Casimir inequalities for a spin-(½, 1, ½) Heisenberg strip with three sites, two triangles and one pendant spin per cell

Each cell n ∈ ℤ has spins aₙ, bₙ and cₙ of lengths ½, 1 and ½ (ħ = 1), and

H = Σₙ [aₙ·bₙ + aₙ·cₙ + cₙ·aₙ₊₁ + 2 (aₙ·aₙ₊₁ + cₙ·cₙ₊₁)].

Bound the ground-state energy per cell, e, in exact rationals by adding angular momenta.

Bounds and percentage ranges are rounded outwards (lower ends down, upper ends up), but a fraction's decimal after ≈ is rounded to the nearest. The gap and percentages come from the printed bounds.

Averaged over n, let x = ⟨aₙ·bₙ⟩, y = ⟨aₙ·cₙ + cₙ·aₙ₊₁⟩/2, z = ⟨aₙ·aₙ₊₁⟩ and u = ⟨cₙ·cₙ₊₁⟩, so that e = x + 2y + 2z + 2u. A block here is two groups of spins, with one coupling inside each and one between them. The pairs in a group of total length A add up to [A(A + 1) − Σs(s + 1)]/2, and groups of lengths A ≥ B have a scalar product in [−B(A + 1), AB]. A block's lowest level, averaged over its images under the lattice's symmetries, is a linear inequality on the means, and a linear program combines these.

Single bonds give x ≥ −1, y ≥ −3/4, z ≥ −3/4 and u ≥ −3/4, so e ≥ −1 − 3/2 − 3/2 − 3/2 = −11/2 = −5.5.

Blocks of three spins:
- a₁·(b₁ + a₂) ≥ −½×(3/2 + 1), so x + z ≥ −5/4 (the last optimum had −7/4).
- (c₁ + a₂ + c₂)² ≥ 3/4 (spin ½ or more) puts its three pairs' sum at or above (3/4 − 3×3/4)/2, so 2y + u ≥ −3/4 (was −9/4).
- a₂·(a₁ + a₃) ≥ −½×(1 + 1), so z ≥ −1/2 (was −3/4).
- c₂·(c₁ + c₃) ≥ −½×(1 + 1), so u ≥ −1/2 (was −3/4).
Then e = (x + z) + (2y + u) + z + u ≥ −5/4 − 3/4 − 1/2 − 1/2 = −3. An optimal point is x = −3/4, y = −1/8, z = −1/2, u = −1/2.

Blocks of four spins:
- a₂·(a₁ + b₂ + a₃) ≥ −½×(2 + 1), so x + 2z ≥ −3/2 (was −7/4).
Then e = (x + 2z) + (2y + u) + u ≥ −3/2 − 3/4 − 1/2 = −11/4 = −2.75. An optimal point is x = −1, y = −1/8, z = −1/4, u = −1/2. Such blocks of five or six gain nothing in x, y, z and u alone.

Bring in the uncoupled p = ⟨aₙ·cₙ₊₁ + cₙ·aₙ₊₂⟩/2 and q = ⟨cₙ·cₙ₊₂⟩, which must cancel in the end:
- With c₁ + a₂ + a₃ + c₃ of length 0, 1 or 2, 4 c₂·(c₁ + a₂ + a₃ + c₃) + c₁·a₂ + c₁·a₃ + c₁·c₃ + a₂·a₃ + a₂·c₃ + a₃·c₃ is at least 0 − 3/2 = −3/2, −4 − 1/2 = −9/2 or −6 + 3/2 = −9/2, so 10y + z + 8u + 2p + q ≥ −9/2.
- With c₁ + a₂ of length 0 or 1, −2 c₃·(c₁ + a₂) + c₁·a₂ is at least 0 − 3/4 = −3/4 or −1 + 1/4 = −3/4, so y − 2p − 2q ≥ −3/4.
- (c₁ + c₂ + c₃)² ≥ 3/4 (spin ½ or more) puts its three pairs' sum at or above (3/4 − 3×3/4)/2, so 2u + q ≥ −3/4.
Then e = (2/11)(x + z) + (9/11)(x + 2z) + (2/11)(10y + z + 8u + 2p + q) + (2/11)(y − 2p − 2q) + (2/11)u + (2/11)(2u + q) ≥ −5/22 − 27/22 − 9/11 − 3/22 − 1/11 − 3/22 = −29/11 ≈ −2.6364. An optimal point is x = −1, y = −3/44, z = −1/4, u = −1/2, p = 1/11, q = 1/4.

All two-group blocks of up to six among seven consecutive spins (ordered a₁, b₁, c₁, a₂, …), with 13 unknowns, give e ≥ −2.5869 from 8 inequalities, a separate certificate that is not printed. The uncoupled p and q were picked with hindsight, by trying subsets of the means in this program's certificate.

From above, take products of blocks in which two groups at full length are coupled to their least total spin. The projection theorem gives the moments, and a bond between blocks has their product. Periods of 1, 2 and 3 cells were searched.
- Single spins, repeated every two cells: point a₁, b₂, c₂ up and b₁, c₁, a₂ down. Then x = −1/2, y = (2×1/4 − 2×1/4)/4 = 0, z = −1/4 and u = −1/4, so e ≤ −3/2 = −1.5.
- Pairs, repeated every two cells: couple b₁ with a₁ to total spin ½, pointing up, so that ⟨a₁·b₁⟩ = −1, ⟨bᶻ₁⟩ = 2/3 and ⟨aᶻ₁⟩ = −1/6; likewise b₂ with a₂, pointing down; couple c₁ with c₂ to a singlet, so that ⟨c₁·c₂⟩ = −3/4. Then x = −1, y = 0, z = −1/36 and u = (−3/4 + 0)/2 = −3/8, so e ≤ −65/36 ≈ −1.8056.
- Up to five spins, repeated every two cells: couple a₁ + b₂ (spin 3/2) with b₁ + a₂ (spin 3/2) to a singlet, so that, for example, ⟨a₁·a₂⟩ = −5/12, ⟨b₁·b₂⟩ = −5/3 and ⟨a₁·b₁⟩ = −5/6; couple c₁ with c₂ to a singlet, so that ⟨c₁·c₂⟩ = −3/4. Then x = −5/6, y = 0, z = (−5/12 + 0)/2 = −5/24 and u = (−3/4 + 0)/2 = −3/8, so e ≤ −2.

Numerically, locally translation-invariant density matrices on 9 spins certify e ≥ −2.479 (0.4 s for the best cluster tried), and a matrix-product state of bond dimension 32 certifies e ≤ −2.320 (1 s). The gap between the rational bounds −2.5869 (from all two-group blocks) and −2 is 0.587, about 25% of |e| ≈ 2.320. By the numerical bounds, the rational lower bound's own error is 18 to 46% of that gap.

The matrix-product state has x = −0.756, y = −0.026, z = −0.321, u = −0.435, p = 0.031 and q = 0.174 (uncertified). Its excess over −29/11, which includes its own error, is the sum of each inequality's slack times its multiplier:

inequality | slack | multiplier | product
x + z ≥ −5/4 | 0.173 | 2/11 | 0.031
x + 2z ≥ −3/2 | 0.102 | 9/11 | 0.083
10y + z + 8u + 2p + q ≥ −9/2 | 0.675 | 2/11 | 0.123
y − 2p − 2q ≥ −3/4 | 0.314 | 2/11 | 0.057
u ≥ −1/2 | 0.065 | 2/11 | 0.012
2u + q ≥ −3/4 | 0.054 | 2/11 | 0.010

These products, from the rounded means, add up to 0.316.

With coupling J on the z and u bonds, e = x + 2y + Jz + Ju. Keep to coupled pairs. Other blocks then matter too:
- a₁·(b₁ + c₁) ≥ −½×(3/2 + 1), so x + y ≥ −5/4.
- (a₁ + c₁ + a₂)² ≥ 3/4 (spin ½ or more) puts its three pairs' sum at or above (3/4 − 3×3/4)/2, so 2y + z ≥ −3/4.
- a₂·(c₁ + b₂ + c₂) ≥ −½×(2 + 1), so x + 2y ≥ −3/2.

J | optimal x, y, z, u | e ≥
0 to 1 | −1, −1/4, −1/4, −1/4 | −3/2 − (1/2)J
1 to 2 | −1, −1/8, −1/4, −1/2 | −5/4 − (3/4)J
2 to 4 | −1/2, −1/8, −1/2, −1/2 | −3/4 − J